Spin-polarized electrons in the n = 0 Landau level at ν = 1/5 with finite-thickness Coulomb repulsion: bounds in the thermodynamic limit

Spin-polarized electrons are restricted to the n = 0 Landau level of the infinite plane, at filling ν = 1/5. In units of the magnetic length ℓ and e²/ℓ, the potential's Fourier transform is 2πf(q)/q with f = (8 + 18 q + 12 q²)/[8(1 + 2 q)³], the level's form factor is F(q) exp(−q²/4) with F = 1, and a uniform background cancels the q = 0 term. Bound e, the least energy per particle of a translation-invariant state.

Bounds are rounded outwards (lower ones down, upper ones up). Gaps come from the printed numbers.

A full level has the exchange energy −X, with X = ½∫ f F² exp(−q²/2) dq ≈ 0.200856 (rounded up), and uniform Hartree–Fock has e₀ = −νX ≈ −0.04017. Fourier components b_G of the local filling add Σ b_G² U(G)/(2ν), where U is the direct minus the exchange potential. These periodic states (the crystals are triangular), averaged over translations, bound e from above. Each shows its first shells with |b_G| > 0.002, with U at the unrounded G, and r collects the other shells and the rounding.
Stripes of wave number 1.1, G ≈ 1.10, 2.20, 3.30: e₀ + (5/2)·[2·0.187²·(−0.277) + 2·0.151²·(−0.274) + 2·0.101²·(−0.218) + r] ≤ −0.135, with r ≈ −0.002.
Electron crystal, G ≈ 1.20, 2.09, 2.41: e₀ + (5/2)·[6·0.139²·(−0.290) + 6·0.067²·(−0.280) + 6·0.047²·(−0.262) + r] ≤ −0.15394, with r ≈ −0.000877.
Two-electron bubbles, G ≈ 0.85, 1.48, 1.70: e₀ + (5/2)·[6·0.137²·(−0.208) + 6·0.053²·(−0.301) + 6·0.027²·(−0.298) + r] ≤ −0.129, with r ≈ −0.006.
Three-electron bubbles, G ≈ 0.70, 1.20, 1.39: e₀ + (5/2)·[6·0.136²·(−0.110) + 6·0.050²·(−0.290) + 6·0.023²·(−0.300) + r] ≤ −0.102, with r ≈ −0.0073.

The pair projector on relative angular momentum m has the Fourier transform 4π L_m(q²) exp(−q²/2), with Laguerre's L_m. A positive-definite interaction costs at least its Hartree energy less its self-energy, which for that projector is ν − (−1)^m per particle. Pairs with even m don't occur, so their energies can be changed freely, and the others can be lowered. So add any pair energies w_m with w_m ≤ 0 for odd m and P(q) = f F² + 2q Σ w_m L_m(q²) ≥ 0 for q ≥ 0. Then e ≥ −X − (4/5) Σ_even w_m + (6/5) Σ_odd w_m.
With w₀, …, w₂ = −0.057, −0.014, 0, Σ w_m L_m(x) = −0.071 + 0.014 x, at x = q². An exact root count shows P ≥ 0, with a local minimum of 0.0014 at q ≈ 1.58. So e ≥ −0.200856 + (−4/5)·(−0.057) + (6/5)·(−0.014) ≥ −0.17206.
With w₀, …, w₄ = −0.083, −0.0279, −0.0093, −0.0029, 0, Σ w_m L_m(x) = −0.1231 + 0.0552 x − 0.018 x²/2! + 0.0029 x³/3!, at x = q². An exact root count shows P ≥ 0, with local minima of 4.5×10⁻⁵ at q ≈ 1.33 and 0.0050 at q ≈ 2.73. So e ≥ −0.200856 + (−4/5)·(−0.0923) + (6/5)·(−0.0308) ≥ −0.16398.

The table gives nearly the best such bound, with w_m to six places, as more m are used, so its rows are separate certificates that can beat the more coarsely rounded working above. It also describes the dual optimum (uncertified): the rings where P = 0, which carry all its structure factor, and its pairs per particle in each channel, which would be 2/5 without correlations.
m ≤ | e ≥ | gap | first rings, q | pairs, m = 1, 3, … | time
0 | −0.20086 | 41% | – | – | 0.1 s
2 | −0.17172 | 16% | 1.58 | 0 | 0.2 s
4 | −0.16387 | 8.7% | 1.32, 2.75 | 0, 0 | 0.2 s
6 | −0.16161 | 6.7% | 1.24, 2.38, 3.71 | 0, 0, 0 | 0.1 s
8 | −0.16120 | 6.4% | 1.22, 2.27, 3.38 | 0, 0, 0, 6×10⁻⁵ | 0.2 s
12 | −0.16119 | 6.4% | 1.22, 2.26, 3.37 | 0, 0, 0, 0.05 | 0.3 s
20 | −0.16107 | 6.3% | 1.21, 2.17, 2.67 | 0, 0, 0, 0.42 | 0.6 s
32 | −0.16106 | 6.3% | 1.20, 2.05, 2.41 | 0, 0, 0, 0.48 | 1 s
So −0.16106 ≤ e ≤ −0.15394, with the lower bound from the row m ≤ 32, whose own certificate isn't printed. Gaps are shares of e₀ − (−0.15394) = 0.11377, and include the trial state's error.

Other fillings, with m ≤ 20:
ν | e ≥ | e ≤ | best state tried
1/6 | −0.15468 | −0.14892 | electron crystal
1/4 | −0.16863 | −0.15941 | electron crystal
1/3 | −0.17771 | −0.16521 | electron crystal
2/5 | −0.18281 | −0.16829 | electron crystal
1/2 | −0.18851 | −0.17194 | electron crystal